Zero-point energy of ²³Na¹⁹⁷Au from local energies

The ¹Σ⁺ state of ²³Na¹⁹⁷Au, not rotating, is modelled in cm⁻¹ on the whole line by

H = −0.9908 d²/dx² + V, V = 14990y² + 2900y⁴, y = 1 − e⁻ˣ < 1.

Here x = 1.1(r − 2.574) for a bond length r in Å, and the reduced mass 20.587 u gives the kinetic coefficient K = 0.9908. V was fitted to CCSD(T)/def2-TZVPP energies from 2.31 to 3.06 Å (rms error 1 cm⁻¹ about its unrounded minimum) and made to keep a single well outside that range; the rounded numbers define H.

Enclose the lowest eigenvalue E₀, and test the spectroscopic formulas for ²³Na¹⁹⁷Au against it. All claims are about this model, not about experiment.

Bounds, including any figure marked "at least", are rounded outwards (lower ones down, upper ones up). Slacks and percentages come from the printed numbers.

Expanding, V = 14990(x² − x³ + 0.7768x⁴ + …). Perturbation theory then gives levels Y₀₀ + ωₑ(v + ½) − ωₑxₑ(v + ½)², with ωₑ = 2√(0.9908·14990) = 243.738319, ωₑxₑ = 0.703276 and Dunham's constant Y₀₀ = 0.071881.

A Morse curve D(y − η)² has levels (2v + 1)√(KD)(1 − η) − K(v + ½)². With D = 15010 and η = 0, V minus that curve is about −20y² + 2900y⁴, which is at least −0.035 (lowest at y = −0.059). So

E₀ ≥ √(0.9908·15010) − 0.9908/4 − 0.035 ≥ 121.667.

For A = d/dx + W(y), H = K A†A + U with U = V − KW² + K(1 − y)dW/dy, so E₀ ≥ min U. A linear W repeats the Morse comparison. A term wy² in W keeps U bounded below for |w| < √(2900/0.9908) = 54.1. Take

W = −0.5 + 123.1y,
U ≈ 121.7198 − 24.2y² + 2900y⁴.

U has minima 121.6693 at y = −0.065 and 121.6693 at y = 0.065, so E₀ ≥ 121.669. That is no real gain over the Morse bound. It is still 0.095 under the best upper bound below, 121.7644369. In an uncertified grid solution the discarded K⟨A†A⟩ accounts for 0.00020 cm⁻¹, and the rest is the mean of U above the bound.

From above, take φ = exp(−122.8x − 123.3e⁻ˣ). Integrating by parts, 246.6⟨yⁿ⁺¹⟩ = (1 − n)⟨yⁿ⟩ + n⟨yⁿ⁻¹⟩, so ⟨y⟩ = 0.004055, ⟨y²⟩ = 0.00405515004, ⟨y³⟩ = 1.644×10⁻⁵ and ⟨y⁴⟩ = 4.919936×10⁻⁵. The kinetic energy is 0.9908·122.8/2, and

E₀ ≤ ⟨H⟩ ≈ 60.8351200 + 60.7866991 + 0.1426781, at most 121.764498.

The local energy Hφ/φ ≈ 121.918 − 73.02y² + 2900y⁴ has variance σ² = 0.059268. Also V ≥ 15000y² − 0.1, which puts E₁ above 363.4. Temple's inequality, E₀ ≥ ⟨H⟩ − σ²/(E₁ − ⟨H⟩), then lowers ⟨H⟩ by 0.059268/(363.4 − 121.764498) ≈ 0.0002453, to E₀ ≥ 121.764251.

Now multiply φ by a polynomial F(y). Any positive ψ gives Barta's bound E₀ ≥ min Hψ/ψ, which is the factorization with W = −ψ′/ψ; a linear program chooses F for it. Temple's bound uses the F of lowest energy (Ritz's). Each slack is the distance below 121.7644369, relative to the anharmonic shift |E₀ − ωₑ/2| = 0.105.

degree ≤ | Barta | slack | Temple | slack | Ritz (upper) | time
0 | 121.45 | 299% | 121.764251 | 0.18% | 121.764498 | 100 ms
2 | 121.668 | 92% | 121.76425 | 0.18% | 121.764495 | 300 ms
4 | 121.670 | 90% | 121.7644332 | 0.0035% | 121.7644377 | 900 ms
6 | 121.7609 | 3.4% | 121.7644368 | 9.5×10⁻⁵% | 121.7644369 | 700 ms
8 | 121.76433 | 0.10% | 121.7644368 | 9.5×10⁻⁵% | 121.7644369 | 2.1 s

Barta's certificate for degree ≤ 4 is F = 1 + 0.0005y + 0.101y² + 0.11y³ + 0.02y⁴. Its local energy dips to 121.6716 at y = −0.066 and 121.6708 at y = 0.061, while φ has an rms width of 0.064 in y. Sturm's theorem shows that neither F nor (H − 121.67)(Fφ)/φ has a root with y ≤ 1.

Barta's bound passes Temple's for φ alone at degree 8. For ²³Na¹⁹⁷Au the best enclosure is 121.7644368 ≤ E₀ ≤ 121.7644369 cm⁻¹. Hence ωₑ/2 = 121.869 is too high by at least 0.10, ωₑ/2 − ωₑxₑ/4 = 121.6933 is too low by at least 0.071 and ωₑ/2 − ωₑxₑ/4 + Y₀₀ = 121.765222 is too high by at least 0.00078.

Gaps and ratios use the printed bounds unless stated. Intermediate decimals and uncertified values are each rounded from full precision, but the tested formulas use the printed constants. The final lower bound is the table's at degree 6, and the worked certificates are lower rungs.